Carrying a lower bound's operators from one geometry to the next: two C–H σ bonds and one unpaired electron of H₂B···CH₃···H with C 2.80 Å from B and 1.17 Å from H8

The reacting complex H₂B···CH₃···H, with C 2.80 Å from B and 1.17 Å from H8, in a straight line. Bond lengths in Å: C–H4 1.08. We keep 5 electrons in 5 localized ROHF/def2-SVP orbitals of the doublet, and freeze the other 12. Filled in the mean field: 1 = σ(C–H4), 2 = σ(C–H8). Half filled: 3 = sp(B). Empty: 4 = σ*(C–H8), 5 = σ*(C–H4).

Let a_p and b_p remove an up and a down electron from orbital p, and E_pq = a_p†a_q + b_p†b_q. Then H = Σ h_pq E_pq + ½ Σ (pq|rs) (E_pq E_rs − δ_qr E_ps) is defined by these rounded integrals, with h_pq = h_qp and (pq|rs) = (qp|rs) = (rs|pq). Any others are set to zero. That can drop small repulsion integrals, apart from their mean field, which we add to h. With that and the rounding, this H is only a model of the active space. Energies are in millihartree.
h11 = −2365, h22 = −2205, h33 = −1174, h44 = −1488, h55 = −1487, h12 = −131, h13 = 47, h14 = −40, h15 = −151, h23 = −25, h24 = −206, h25 = −57, h34 = 61, h35 = 12, h45 = −14
(11|11) = 694, (11|22) = 398, (11|33) = 236, (11|44) = 417, (11|55) = 632, (22|22) = 650, (22|33) = 183, (22|44) = 603, (22|55) = 404, (33|33) = 512, (33|44) = 196, (33|55) = 227, (44|44) = 611, (44|55) = 425, (55|55) = 629
(12|12) = 17, (13|13) = 4, (14|14) = 20, (15|15) = 151, (23|23) = 7, (24|24) = 152, (25|25) = 17, (34|34) = 8, (45|45) = 21
(11|12) = 18, (11|13) = −32, (11|14) = 7, (11|15) = −6, (11|23) = 5, (11|24) = 98, (11|25) = 24, (11|34) = −7, (11|35) = −3, (11|45) = 8, (22|12) = 24, (22|13) = −14, (22|14) = 26, (22|15) = 83, (22|23) = 40, (22|24) = −5, (22|25) = 16, (22|34) = −31, (22|35) = −3, (22|45) = 11, (33|12) = −9, (33|13) = 16, (33|14) = −12, (33|15) = 5, (33|23) = −27, (33|24) = 28, (33|25) = −2, (33|34) = 35, (33|35) = 5, (33|45) = −7, (44|12) = 16, (44|13) = −15, (44|14) = 18, (44|15) = 96, (44|23) = 34, (44|24) = 4, (44|25) = 10, (44|34) = −29, (44|35) = −5, (44|45) = 4, (55|12) = 12, (55|13) = −28, (55|14) = 4, (55|15) = −10, (55|23) = 7, (55|24) = 103, (55|25) = 19, (55|34) = −6, (55|35) = −2, (55|45) = 3
(12|13) = −2, (12|14) = 16, (12|15) = 5, (12|23) = 2, (12|24) = 5, (12|25) = 14, (12|34) = −2, (12|45) = 15, (13|14) = −2, (13|15) = −2, (13|23) = −2, (13|24) = −4, (13|25) = −2, (13|34) = 2, (14|15) = 2, (14|23) = 3, (14|24) = −3, (14|25) = 14, (14|34) = −3, (14|45) = 18, (15|23) = 5, (15|24) = 41, (15|25) = −3, (15|35) = −11, (15|45) = −4, (23|24) = −13, (23|34) = −6, (24|25) = 4, (24|34) = 16, (24|35) = −3, (24|45) = −3, (25|45) = 17, (34|45) = −2

E₀ is the lowest energy of this finite-basis H for 5 electrons with total spin 1/2. ⟨H⟩ is linear in the moments γ_pq = ⟨E_pq⟩ and Γ(pq|rs) = ⟨E_pq E_rs⟩ − δ_qr γ_ps, the spin-free one- and two-electron reduced density matrices (RDMs). As H is real, we can take the state to be real, with γ_pq = γ_qp and Γ(pq|rs) = Γ(rs|pq) = Γ(qp|sr). Minimizing ⟨H⟩ over all values of the moments that meet a chosen set of necessary conditions is a semidefinite program, and gives a lower bound (the variational 2-RDM method, or bootstrap).

Our operators are the excitations E_pq, the triplet excitations M_pq = √6 b_p†a_q, the singlet pairs S_pq = b_q a_p + b_p a_q, the triplet pairs T_pq = √6 a_q a_p, the hole pairs S† and T†, and c_p = √2 a_p and c†. The square roots only clear fractions. Averaging a state over all directions of its spin leaves γ and Γ unchanged, so we always do so, for trial states too. Then γ and Γ determine the averages of our operators' products. Normal ordering gives
⟨E_pq†E_rs⟩ = δ_pr γ_qs + Γ(qp|rs)
⟨M_pq†M_rs⟩ = 3δ_pr γ_qs − Γ(qp|rs) − 2Γ(qs|rp)
⟨S_pq†S_rs⟩ = Γ(pr|qs) + Γ(ps|qr)
⟨T_pq†T_rs⟩ = Γ(pr|qs) − Γ(ps|qr)

The N-representability conditions that we impose are:
- Sum rules, two for the number of electrons and one for the total spin: Σ γ_pp = 5, Σ_r Γ(pq|rr) = 4γ_pq and Σ Γ(pq|qp) = −4.
- Box bounds: 0 ≤ γ_pp ≤ 2, 0 ≤ Γ(pp|qq) ≤ 4, and any other γ is within ±1 and Γ within ±2.
- ⟨A†A⟩ ≥ 0 for each single operator A above.
- The square O†O has ⟨O†O⟩ ≥ 0 for every real combination O of the operators in a chosen basis, so that their moment matrix ⟨A†B⟩ is positive semidefinite. It has a block for each type of operator, and the constant 1 counts as type E. Complete blocks give the P (S, T), Q (S†, T†) and G (E, M) conditions.

This H is small enough to diagonalize, so we do that first. To make a trial state, we take the main kets of the exact lowest state, and optimize and round their amplitudes. This trial state, which we don't normalize, gives an upper bound. In its kets, pq creates the singlet pair a_p†b_q† + a_q†b_p†, pp creates a_p†b_p†, and a lone p creates a_p†.
ψ = 500|11 22 3⟩ − 51|11 44 3⟩ − 44|22 55 3⟩ − 7|11 33 4⟩ + 7|11 44 2⟩ + 6|12 45 3⟩ + 5|44 55 3⟩ − 4|11 34 2⟩ − 4|11 55 3⟩ − 4|12 44 3⟩ − 4|15 24 3⟩ − 4|22 44 3⟩ − 4|22 55 1⟩ − 3|12 55 3⟩
Its energy is U ≈ −6617.179, and its correlation energy, counted from its first ket, is 32. The orbitals hold 1.98, 1.98, 1.00, 0.02 and 0.02 electrons. By the gap we mean U minus the lower bound, and by a gain or loss a rise or fall of the lower bound. We also solve with complete blocks beforehand, and use that bound and E₀ to judge our progress and decide when to stop.

We start from 47 operators, and add 15 by a quick search that, after each solve, takes the candidate with the highest estimated gain per operator. That gives this basis:
Complete blocks: c, c†
Block E: all but E12, E13, E14, E21, E31, E32, E34, E41, E43, E52, E53 and E54
Block M: all but M21, M25, M31, M35, M41, M45, M52 and M53
Block S: S11, S14, S15, S22, S24, S33, S44, S55
Block S†: S11†, S13†, S15†, S22†, S24†, S33†, S44†, S55†
Block T: T15, T24, T25
Block T†: T15†, T24†
The bound is then −6710.2.

At each step we look for single operators or small groups that would rule out the current minimizer, and shortlist them, mainly by cheap estimates that use ψ. We try each candidate by solving again, and keep the one that raises the bound most per operator. Those that we show or work through are picked afterwards: the winner, and a sample that favours large gains and violations. Choices are made before rounding, and ties or very near ties are broken arbitrarily. Gains, losses and computed bounds follow from the rounded gaps, so a very small gain or loss shows as zero. Moments, matrix entries, weights and other diagnostics are each rounded from unrounded values, so they can disagree in the last digits, or show as zero when small. Numbers are computed in floating point unless they are called proved. Proved bounds are rounded outwards, and the windows between them come from the printed numbers, as do percentages. By the minimizer we mean the optimal moments, taken near their analytic centre if they aren't unique.

In tables, O combines the new operators, and perhaps some already in the basis, so that its square has a negative average at the minimizer.

Steps 1 to 5, showing only what we keep:
step | gap | add | O | ⟨O†O⟩ | in ψ | gain
1 | 93.0 | M21 | M13 + M21 | −12 | 0.1 | 47.4
2 | 45.6 | S34 | S34 − 0.6 S11 | −3.4 | 1.4 | 19.1
3 | 26.51 | E13 | E13 − E25 | −4.0 | 0.01 | 12.58
4 | 13.93 | E21 | E21 + E45 | −0.037 | 0.017 | 2.22
5 | 11.71 | E31 | E24 + 0.9 E25 − 0.3 E31 + 0.1 E42 | −0.077 | 0.091 | 2.04

The dual solution is a certificate: it writes ⟨H⟩ as the bound plus nonnegative terms, such as weighted squares. A term's slack is its value in ψ, so the slacks add up to the gap and show where the bound, or ψ, falls short. In a tight certificate, an operator's square can therefore have a large weight only if the operator nearly annihilates ψ. A certificate's split into squares isn't unique, so squares that we quote in different places can come from different splits.

Step 6. The gap is 9.67. We try 43 candidates, and show 11.
Slack in each block or other part of the certificate, leaving out any that rounds to zero: E 4.0, M 3.9, S 1.0, S† 0.7, T 0.1.
(a) The minimizer has Γ(15|25) = 0.08 (0.01 in ψ; coefficient −6 in ⟨H⟩, counting every term with this moment) and Γ(25|25) = −0.08 (−0.02 in ψ; coefficient 17 in ⟨H⟩). For A = S55, B = S11, C = S12 and D = S22,
⟨A†A⟩ = 2Γ(55|55) = 0.0426
⟨A†B⟩ = 2Γ(15|15) = −0.377, ⟨B†B⟩ = 2Γ(11|11) = 3.95
⟨A†C⟩ = 2Γ(15|25) = 0.159, ⟨B†C⟩ = 2Γ(11|12) = 0.02, ⟨C†C⟩ = Γ(11|22) + Γ(12|21) = 1.95
⟨A†D⟩ = 2Γ(25|25) = −0.15, ⟨B†D⟩ = 2Γ(12|12) = 0.03, ⟨C†D⟩ = 2Γ(12|22) = 0.01, ⟨D†D⟩ = 2Γ(22|22) = 3.92
So O = A + 0.1B − 0.1C + 0.04D has ⟨O†O⟩ = −0.012, against 0.020 in ψ.
Adding S12 gains 1.00.
(b) The minimizer has γ25 = −0.017 (0.000 in ψ; coefficient −114 in ⟨H⟩), Γ(12|51) = −0.007 (0.000 in ψ; coefficient 10 in ⟨H⟩), γ11 = 1.98, γ22 = 1.965, γ55 = 0.024, Γ(12|15) = 0.00, Γ(12|21) = −1.943, Γ(15|15) = −0.189 and Γ(15|51) = −0.002. For O = E15 + 0.7 E12 + 0.1 E51,
⟨O†O⟩ = [γ55 + Γ(15|51)] + 0.49[γ22 + Γ(12|21)] + 0.01[γ11 + Γ(15|51)] + 1.4[γ25 + Γ(12|51)] + 0.2Γ(15|15) + 0.14Γ(12|15) = 0.022 + 0.011 + 0.020 − 0.034 − 0.038 + 0.000 = −0.019, against 0.011 in ψ.
Adding E12 gains 1.32.
Gains from other candidates: E34 → 0.87; M45 → 0.96; M52 → 0.46; S35 → 0.43; S14† → 0.30; S23† → 0.62; S25† → 0.10; S34† → 0.27; T12† → 0.26.
We keep E12, which moves an electron from σ(C–H8) to σ(C–H4). Since E12 puts an electron into the nearly full σ(C–H4), it nearly annihilates ψ, and its square averages to only 0.018 there. The new certificate has E12 in the square of E22 + 0.98 E44 + 0.42 E12 − 0.42 E11 − 1.16 + …, with weight 124, and its cross terms with E12 supply −165 of the coefficient −262 of γ12 in ⟨H⟩.

Step 7. The gap is 8.35. We try 44 candidates, and show 9.
Terms with most slack, taking at most one from each block: the square of E44 + 0.98 E22 − 0.73 E21 − 1.74 + … with weight 88 has 1.2; the square of M24 − 0.36 M11 + 0.27 M34 − 0.19 M14 + … with weight 88 has 1.1.
(a) The minimizer has Γ(11|35) = −0.26 (0.00 in ψ; coefficient −6 in ⟨H⟩), Γ(13|51) = 0.13 (0.00 in ψ; coefficient −4 in ⟨H⟩), Γ(11|33) = 1.98, Γ(11|55) = 0.003, Γ(13|31) = −0.99 and Γ(15|51) = 0.000. For O = T15 + 0.1 T13,
⟨O†O⟩ = [Γ(11|55) − Γ(15|51)] + 0.01[Γ(11|33) − Γ(13|31)] + 0.2[Γ(11|35) − Γ(13|51)] = 0.003 + 0.030 − 0.078 = −0.045, against 0.031 in ψ.
Adding T13 gains 0.23.
(b) The minimizer has Γ(34|54) = 0.16 (0.00 in ψ; coefficient −4 in ⟨H⟩), γ44 = 0.03, γ55 = 0.02, Γ(33|44) = 0.04, Γ(34|43) = −0.03, Γ(44|55) = 0.00 and Γ(45|54) = 0.00. For O = M34 + M45,
⟨O†O⟩ = [3γ44 − 2Γ(33|44) − Γ(34|43)] + [3γ55 − 2Γ(44|55) − Γ(45|54)] − 6Γ(34|54) = 0.04 + 0.06 − 0.96 = −0.86, against 0.081 in ψ.
Adding M45 gains 0.99.
Gains from other candidates: E34 → 0.95; M53 → 0.34; S13 → 0.37; S35 → 0.47; S35† → 0.30; T12† and T13† → 0.15; T12†, T13† and T35† → 0.18.
We keep M45, which moves an electron from σ*(C–H4) to σ*(C–H8) and flips its spin. Since M45 takes an electron from the nearly empty σ*(C–H4), it nearly annihilates ψ, and its square averages to only 0.047 there. The new certificate has M45 in the square of M24 + 0.48 M15 − 0.44 M45 + 0.29 M14 + …, with weight 24.

Steps 8 to 10, showing only what we keep:
step | gap | add | O | ⟨O†O⟩ | in ψ | gain
8 | 7.36 | E54 | E24 + 0.8 E54 + 0.6 E12 − 0.6 E23 + 0.1 E42 | −0.020 | 0.016 | 0.83
9 | 6.53 | E32 | E15 + 0.1 E32 + 0.1 E51 | −0.016 | 0.012 | 0.78
10 | 5.75 | E14 | E14 + 0.2 E32 | −0.028 | 0.040 | 0.69

With 10 operators added, the gap is 5.06. We stop here, and accept this gap against the 1.880 that complete blocks would leave. We try removing each operator in turn, and drop 17 that add little. We keep these, with a gap of 5.23:
Block E: all but E33, E34, E41, E43, E52 and E53
Block M: all but M25, M31, M35, M41, M52 and M53
Block S: S11, S15, S22, S24, S33, S34, S44, S55
Block S†: S11†, S13†, S22†, S33†, S44†, S55†
Block T: T15, T24

The sum-of-squares certificate for the conditions that we chose, rounded to rational numbers and verified in exact arithmetic, proves E₀ ≥ −6622.42. These are some of its main squares:
weight | operator | slack
385 | E15 + 0.18 E22 + 0.18 E44 − 0.25 + … | 0.4
282 | E22 + 0.99 E44 + 0.36 E55 − 2.68 + … | 0.2
186 | E11 + 0.97 E55 + 0.43 E21 − 2 + … | 0.5
116 | M24 + 0.18 M15 + 0.13 M22 + 0.13 M34 + … | 0.6
The sum E22 + E44 counts the electrons in σ(C–H8) and σ*(C–H8) together, and that number fluctuates much less than its parts: its variance is 0.0011 in ψ, against 0.043 for E22 alone.
The sum E22 + E44 counts the electrons in σ(C–H8) and σ*(C–H8) together, and that number fluctuates much less than its parts: its variance is 0.0011 in ψ, against 0.044 for E44 alone.
The sum E11 + E55 counts the electrons in σ(C–H4) and σ*(C–H4) together, and that number fluctuates much less than its parts: its variance is 0.00076 in ψ, against 0.032 for E11 alone.

With the trial state, we have proved −6622.42 ≤ E₀ ≤ −6617.17, a window of 5.25, or 16% of ψ's correlation energy. Our earlier diagonalization gave E₀ ≈ −6617.39, so the lower bound is off by 5.03 and the upper by 0.22.

The next geometry: 5 electrons in 5 orbitals of H₂B···CH₃···H with C 1.83 Å from B and 1.76 Å from H8. The orbitals are now 1 = σ(C–H4), 2 = σ(C–B), 3 = s(H8), 4 = σ*(C–B), 5 = σ*(C–H4). We number each geometry's orbitals to match the last as well as we can, by their names, integrals and mean-field density, and carry each operator over by those numbers. H now has these integrals:
h11 = −2420, h22 = −2078, h33 = −1417, h44 = −1443, h55 = −1527, h12 = −125, h13 = 57, h14 = −29, h15 = −151, h23 = −11, h24 = −281, h25 = −37, h34 = 20, h35 = −10, h45 = −11
(11|11) = 683, (11|22) = 400, (11|33) = 287, (11|44) = 397, (11|55) = 629, (22|22) = 546, (22|33) = 250, (22|44) = 513, (22|55) = 399, (33|33) = 560, (33|44) = 244, (33|55) = 272, (44|44) = 524, (44|55) = 403, (55|55) = 633
(12|12) = 23, (13|13) = 12, (14|14) = 18, (15|15) = 148, (23|23) = 33, (24|24) = 127, (25|25) = 16, (34|34) = 22, (35|35) = 4, (45|45) = 19
(11|12) = 22, (11|13) = −50, (11|14) = 8, (11|23) = 9, (11|24) = 106, (11|25) = 13, (11|34) = 8, (11|35) = 7, (11|45) = 6, (22|12) = 27, (22|13) = −14, (22|14) = 18, (22|15) = 74, (22|23) = 62, (22|24) = 42, (22|25) = 18, (22|34) = −26, (22|35) = 2, (22|45) = 11, (33|12) = −21, (33|13) = 31, (33|14) = −9, (33|15) = 19, (33|23) = −73, (33|24) = 32, (33|25) = −4, (33|34) = 64, (33|35) = −10, (33|45) = −12, (44|12) = 21, (44|13) = −16, (44|14) = 14, (44|15) = 86, (44|23) = 57, (44|24) = 42, (44|25) = 13, (44|34) = −26, (44|45) = 6, (55|12) = 17, (55|13) = −45, (55|14) = 5, (55|15) = −8, (55|23) = 13, (55|24) = 113, (55|25) = 9, (55|34) = 8, (55|35) = 9, (55|45) = 4
(12|13) = −4, (12|14) = 17, (12|23) = 11, (12|24) = 3, (12|25) = 15, (12|34) = −6, (12|35) = 3, (12|45) = 16, (13|14) = −2, (13|15) = 3, (13|23) = −10, (13|24) = −7, (13|34) = 6, (14|23) = 6, (14|24) = 2, (14|25) = 14, (14|34) = −3, (14|35) = 2, (14|45) = 17, (15|23) = 8, (15|24) = 47, (15|34) = 4, (15|35) = −19, (15|45) = −2, (23|24) = −14, (23|25) = 5, (23|34) = −22, (23|35) = 2, (23|45) = 5, (24|25) = 3, (24|34) = 28, (24|35) = −3, (24|45) = 2, (25|34) = −2, (25|45) = 16, (34|35) = −3, (34|45) = −3, (35|45) = 2

As before, we first diagonalize H, solve with complete blocks, and make a trial state:
ψ = 200|11 22 3⟩ − 21|11 44 3⟩ − 17|22 55 3⟩ − 9|11 34 2⟩ + 6|11 44 2⟩ − 4|11 24 3⟩ − 4|11 33 4⟩ + 3|12 45 3⟩ − 3|22 55 1⟩ − 2|11 22 4⟩ − 2|13 22 4⟩ + 2|14 33 2⟩ − 2|15 24 3⟩ − 2|22 44 3⟩ + 2|44 55 3⟩ − |11 55 3⟩
Its energy is U ≈ −6633.387, and its correlation energy, counted from its first ket, is 32. The orbitals hold 1.98, 1.97, 1.00, 0.03 and 0.02 electrons.

With the same 55 operators, the bound is −6680.4 and the gap is 47.0. This is what removing some of them would lose, for the last H and for this one:
operator | loss before | loss now
E11 | 8.09 | 28.7
E13 | 8.78 | 2.0
E22 | 142.7 | 191.1
E23 | 4.92 | 52.2
M21 | 0.18 | 0.5
M32 | 0.47 | 2.0
M43 | 2.08 | 5.1
S55† | 2.40 | 5.9

Step 1. The gap is 47.0. We try 39 candidates, and show 8.
Slack by part: box bounds 32.0, E 5.2, M 7.2, S 1.2, S† 1.2, T 0.2.
(a) The minimizer has Γ(14|35) = 1.00 (0.00 in ψ; coefficient 4 in ⟨H⟩), γ33 = 1.01, γ44 = 0.06, Γ(14|41) = −0.05 and Γ(35|53) = 0.01. For O = E14 − 0.6 E53,
⟨O†O⟩ = [γ44 + Γ(14|41)] + 0.36[γ33 + Γ(35|53)] − 1.2Γ(14|35) = 0.01 + 0.37 − 1.20 = −0.82, against 0.36 in ψ.
Adding E53 gains 12.7.
(b) The minimizer has Γ(34|35) = 2 (0.00 in ψ; coefficient −6 in ⟨H⟩), Γ(33|33) = 0.02, Γ(44|55) = 0.01 and Γ(45|54) = 0.00. For O = S33 − S45,
⟨O†O⟩ = 2Γ(33|33) + [Γ(44|55) + Γ(45|54)] − 4Γ(34|35) = 0.04 + 0.01 − 8.00 = −7.95, against 0.01 in ψ.
Adding S45 would constrain Γ(34|35), whose box-bound term has slack 12.0. It gains 12.3.
(c) The minimizer has Γ(15|34) = −2 (0.00 in ψ; coefficient 8 in ⟨H⟩), Γ(25|34) = 2 (0.00 in ψ; coefficient −4 in ⟨H⟩), γ55 = 0.02, Γ(15|51) = 0.00, Γ(15|52) = 0.00, Γ(25|52) = −0.01 and Γ(34|43) = −0.05. For O = E43 + 0.8 E15 − 0.8 E25,
⟨O†O⟩ = [γ33 + Γ(34|43)] + 0.64[γ55 + Γ(15|51)] + 0.64[γ55 + Γ(25|52)] + 1.6Γ(15|34) − 1.6Γ(25|34) − 1.28Γ(15|52) = 0.96 + 0.01 + 0.01 − 3.20 − 3.20 + 0.00 = −5.42, against 1.0 in ψ.
Adding E43 would constrain Γ(15|34), Γ(34|35) and Γ(25|34), whose box-bound terms have slack 12.0 + 12.0 + 8.0 = 32.0. It gains 35.3.
Gains from other candidates: M35 → 20.3; M53 → 32.5; S45† → 20.9; T13, T23 and T45 → 18.6; T13† and T45† → 10.2.
We keep E43, which moves an electron from s(H8) to σ*(C–B).

With 1 operator added, the gap is 11.66. We stop here, and accept this gap against the 4.61 that complete blocks would leave. We try removing each operator in turn, and drop M12 and M21, which add little. The gap is then 11.95.

The sum-of-squares certificate for the conditions that we chose, rounded to rational numbers and verified in exact arithmetic, proves E₀ ≥ −6645.34. These are some of its main squares:
weight | operator | slack
372 | E15 + 0.17 E24 + 0.14 E44 − 0.24 + … | 0.8
236 | E44 + 0.96 E22 + 0.59 E55 − 3.01 + … | 0.9
147 | E55 + 0.97 E11 + 0.37 E24 − 1.71 + … | 0.6
90 | M24 + 0.28 M34 + 0.21 M15 − 0.17 M44 + … | 1.2
The sum E22 + E44 counts the electrons in σ(C–B) and σ*(C–B) together, and that number fluctuates much less than its parts: its variance is 0.0020 in ψ, against 0.052 for E44 alone.

With the trial state, we have proved −6645.34 ≤ E₀ ≤ −6633.38, a window of 11.96, or 37% of ψ's correlation energy. Our earlier diagonalization gave E₀ ≈ −6634.00, so the lower bound is off by 11.34 and the upper by 0.62.

Here is a summary, with the gap that each H has if we give it the final basis, or complete blocks:
C–B minus C–H8 in Å | gap at first | added | dropped | kept | gap then | with the final basis | with complete blocks
1.63 | 93.0 | 10 | 17 | 55 | 5.23 | 5.19 | 1.880
0.07 | 47.0 | 1 | 2 | 54 | 11.95 | 11.95 | 4.61